Ground-state bootstrap of an anharmonic well in a magnetic field

A spinless particle of unit mass and charge moves in ℝ³, with ħ = 1, in a uniform field B = 3 along z. H = ½(p − A)² + V, with A = ½B(−y, x, 0) and
  V = (x² − 1)² + 0.5y² + x²y² + (z − x²/4)².
Bound the ground energy E₀ on both sides.

Bounds, including those on trial energies, are rounded outwards (lower ones down, upper ones up). Widths, growth factors and percentages come from the printed numbers, and keep two significant digits.

Expanded,
  H = 0.5p_x² + 0.5p_y² + 0.5p_z² − 1.5xp_y + 1.5yp_x + 1.0625x⁴ + x²y² − 0.5x²z − 0.875x² + 1.625y² + z² + 1.
Means are averaged over the symmetries (x, y) → (−x, −y); y → −y with complex conjugation. The equations of motion are
  i[H, x] = p_x + 1.5y
  i[H, y] = p_y − 1.5x
  i[H, z] = p_z
  i[H, p_x] = 1.5p_y − 4.25x³ − 2xy² + xz + 1.75x
  i[H, p_y] = −1.5p_x − 2x²y − 3.25y
  i[H, p_z] = 0.5x² − 2z
and stationarity gives
  O = xy: ⟨xp_y⟩ + ⟨yp_x⟩ − 1.5⟨x²⟩ + 1.5⟨y²⟩ = 0
  O = xp_x: ⟨p_x²⟩ + 1.5⟨xp_y⟩ + 1.5⟨yp_x⟩ − 4.25⟨x⁴⟩ − 2⟨x²y²⟩ + ⟨x²z⟩ + 1.75⟨x²⟩ = 0
  O = yp_y: ⟨p_y²⟩ − 1.5⟨xp_y⟩ − 1.5⟨yp_x⟩ − 2⟨x²y²⟩ − 3.25⟨y²⟩ = 0
  O = zp_z: ⟨p_z²⟩ + 0.5⟨x²z⟩ − 2⟨z²⟩ = 0
No operator lowers the ground energy, so ⟨O†[H, O]⟩ ≥ 0:
  O = x − iy: −⟨xp_y⟩ + ⟨yp_x⟩ + 1.5⟨x²⟩ + 1.5⟨y²⟩ + 1 ≥ 0
  O = p_x + ip_y: −1.5⟨p_x²⟩ − 1.5⟨p_y²⟩ + 4.25⟨x³p_y⟩ − 2⟨x²yp_x⟩ + 2⟨xy²p_y⟩ − ⟨xzp_y⟩ − 1.75⟨xp_y⟩ − 3.25⟨yp_x⟩ + 7.375⟨x²⟩ + ⟨y²⟩ − 0.5⟨z⟩ + 0.75 ≥ 0
  O = p_x − ip_y: 1.5⟨p_x²⟩ + 1.5⟨p_y²⟩ − 4.25⟨x³p_y⟩ + 2⟨x²yp_x⟩ − 2⟨xy²p_y⟩ + ⟨xzp_y⟩ + 1.75⟨xp_y⟩ + 3.25⟨yp_x⟩ + 7.375⟨x²⟩ + ⟨y²⟩ − 0.5⟨z⟩ + 0.75 ≥ 0
  O = p_x − ix: −⟨p_x²⟩ + 1.5⟨xp_y⟩ − 1.5⟨yp_x⟩ − 4.25⟨x⁴⟩ − 2⟨x²y²⟩ + ⟨x²z⟩ + 8.125⟨x²⟩ + ⟨y²⟩ − 0.5⟨z⟩ − 0.375 ≥ 0
  O = p_z − iz: −⟨p_z²⟩ + 0.5⟨x²z⟩ − 2⟨z²⟩ + 1.5 ≥ 0
Products of x and p are Weyl-ordered.

The lowest Landau level and V ≥ 0 give E₀ ≥ 1.5. With mixed moments, H equals 2.24 + x²y² + Σ v†Gv, where the positive pivots of G's Gaussian elimination show that it is a sum of squares:
  v = (ip_z, z, x², 1), G = [0.5, 0.702, −0.175, 0; 0.702, 1, −0.25, 0; −0.175, −0.25, 1.0625, −1.0125; 0, 0, −1.0125, 1.069], pivots ≈ 0.50, 0.014, 1.0, 0.044
    v†Gv = 0.5p_z² + 1.0625x⁴ − 0.5x²z − 2.025x² + z² + 0.367
  v = (p_y, ip_x, iy, x), G = [0.5, −0.463, −0.877, −0.75; −0.463, 0.5, 0.75, 0.73; −0.877, 0.75, 1.625, 1.28; −0.75, 0.73, 1.28, 1.15], pivots ≈ 0.50, 0.071, 0.033, 0.0067
    v†Gv = 0.5p_x² + 0.5p_y² − 1.5xp_y + 1.5yp_x + 1.15x² + 1.625y² − 1.607
So E₀ ≥ 2.24.

By themselves, squares O†O with O above weight 2 add nothing, since their leading terms can't cancel. They count in the rows that impose both ⟨O†O⟩ ≥ 0 and ⟨O†[H, O]⟩ ≥ 0. The weights are 1 for x and y and 2 for z and each momentum. The table has the least and greatest ⟨H⟩ that the constraints allow, for all O up to a weight, from exactly checked semidefinite duals. The width between them is relative to E₀ − min V ≈ 3.05.

constraints | free moments | lower | upper | width | seconds
squares only | 15 | 2.30 | none | — | 0.05
both, weight 2 | 12 | 2.30 | 3.27 | 0.32 | 0.09
both, weight 3 | 34 | 3.027 | 3.145 | 0.039 | 0.2
both, weight 4 | 69 | 3.047361 | 3.04806 | 2.3×10⁻⁴ | 2
both, weight 5 | 146 | 3.04739872 | 3.0474001 | 4.5×10⁻⁷ | 24

A trial state with 24 oscillator states a mode gives E₀ ≤ 3.04739879. With constraints left out at weight 4, each bound's distance from the opposite end of the best interval, [3.04739872, 3.04739879], grows by the factor in brackets:

restriction | lower | upper
momenta appear in no product | 2.963 (×2200) | 3.21 (×250)
no product of two momenta | 3.04673 (×18) | 3.069 (×33)
no O above weight 2 mixes variables | 2.995 (×1400) | 3.17 (×190)
⟨O†[H, O]⟩ ≥ 0 only to weight 3, stationarity kept | 3.035 (×330) | 3.137 (×140)
⟨O†O⟩ only to weight 3 | 3.04676 (×17) | 3.073 (×39)

With ⟨H⟩ at most the trial state's energy, the constraints bound other means, beside uncertified values.

mean of | certified at weight 4 | an optimum with squares only
L = xp_y − yp_x | [0.1662, 0.1677] | 0.86
x² + y² | [0.65498, 0.65566] | 1.19
x² − y² | [0.24876, 0.24940] | 0.83
(x² + y²)² | [0.7813, 0.7827] | not fixed

The trial states (x + iy)ᵐ exp(−(x² + y²)/4v − z²/1.4) have energies
  m = 0: 0.25/v + 239/140 + 0.75v + 4.1875v² ≤ 3.139 at v = 0.28
  m = 1: 0.5/v + 29/140 + 1.5v + 12.5625v² ≤ 3.368 at v = 0.25
At B = 0, weight 4 and a trial state put the ground energy in [2.296720, 2.296785], so the diamagnetic shift is in [0.7506137, 0.7506788]. Keeping the zero-field state adds B²⟨x² + y²⟩/8 ≈ 0.968, which is 29% above the shift's upper bound. In other fields, at weight 4:

B | E₀ | ⟨xp_y − yp_x⟩
1.5 | [2.51664, 2.51712] | [0.0306, 0.0317]
4.5 | [3.688, 3.704] | [0.62, 0.82]
6 | [4.3450, 4.3534] | [1.43, 1.61]